Two proposed lower bounds for three attracting masses, 1, 1 and 7

In the 3D continuum (ħ = 1), three particles with masses 1, 1 and 7 have
H = p₁²/2 + p₂²/2 + p₃²/14 − 3/r₁₂ − 3/r₁₃ − 1/r₂₃.
E is the bottom of the spectrum at zero total momentum, with no exchange symmetry imposed.
Test these claims.
(a) With reduced masses 1/2, 7/8 and 7/8, no pair can lie below its own ground state, so E ≥ −9/4 − 63/16 − 7/16.
(b) Pair 13 has at least −63/16, and particle 2, with reduced mass 8/9, is bound best when the pair is one point, so E ≥ −63/16 − (8/9)·4²/2.

Final and intermediate bounds are rounded outwards (lower ones down, upper ones up), with their coefficients rounded in the safe direction. Gaps come from the printed bounds.

1. A trial state. Any state's mean energy bounds E from above. Put r₁₂ = x + y, r₁₃ = x + z, r₂₃ = y + z, with volume r₁₂r₁₃r₂₃ dx dy dz. For the weight exp(−αx − βy − γz), let Π = αβγ. In units of 1/Π³, the overlap (the integral of 1) is 2(α + β + γ)(αβ + αγ + βγ) − 4Π, and the integral of 1/r₁₂ is 2α²β² + (α + β + γ)Π. By parts, ψ = e^(−F) has ⟨p²⟩ = ⟨∇²F⟩/2. Take ψ = exp(−r₁₂ − 5r₁₃/2 − 3r₂₃/2).
ψ² has (α, β, γ) = (7, 5, 8), Π = 280 and overlap 2·20·131 − 4·280 = 4120. 1/r₁₂ gives 2·35² + 5600 = 8050, 1/r₁₃ gives 2·56² + 5600 = 11872 and 1/r₂₃ gives 2·40² + 5600 = 8800.
Then p₁² gives 8050 + (5/2)·11872 = 37730, p₂² gives 8050 + (3/2)·8800 = 21250 and p₃² gives (5/2)·11872 + (3/2)·8800 = 42880. The kinetic energy is (1/2)·37730 + (1/2)·21250 + (1/14)·42880 = 227870/7 and the net attraction is 3·8050 + 3·11872 + 8800 = 68566.
Multiplying the exponents by λ gives ⟨H⟩ ≤ 7.902λ² − 16.64λ. At λ ≈ 1.053, E ≤ −16.64²/(4·7.902) ≤ −8.76.

2. A bound that holds. Each of these momenta is conjugate to its pair's separation, and is squared using p₁ + p₂ + p₃ = 0:
k₁₂ = p₁/3 − 2p₂/3, k₁₂² = p₁²/3 + 2p₂²/3 − 2p₃²/9
k₁₃ = 2p₁/3 − p₃/3, k₁₃² = 2p₁²/3 − 2p₂²/9 + p₃²/3
k₂₃ = 3p₂/4 − p₃/4, k₂₃² = −3p₁²/16 + 3p₂²/4 + p₃²/4
The kinetic energy is at least 0.658k₁₂² + 0.484k₁₃² + 0.225k₂₃², term by term:
p₁²: (1/3)·0.658 + (2/3)·0.484 − (3/16)·0.225 ≤ 1/2
p₂²: (2/3)·0.658 − (2/9)·0.484 + (3/4)·0.225 ≤ 1/2
p₃²: −(2/9)·0.658 + (1/3)·0.484 + (1/4)·0.225 ≤ 1/14
As ak² − g/r ≥ −g²/(4a), E ≥ −(9/0.658 + 9/0.484 + 1/0.225)/4 ≥ −9.18.

3. The claims.
(a) comes to −6.63 (rounded down), and is false: the trial state lies at least 2.13 below it. At zero total momentum the pairs' kinetic energies add up to the total only with the weights (mᵢ + mⱼ)/9, which are 2/9, 8/9 and 8/9.
(b) comes to −11.05 (rounded down), and is sound. In Jacobi coordinates the kinetic energy has no cross term, and at fixed r₁₃ the outer part can be shared as 3 : 1 between two atoms.

Result: −9.18 ≤ E ≤ −8.76. Relative to the trial state's total binding, 8.76, the gaps are 4.8% (shared kinetic energy) and 26.1% (claim (b)).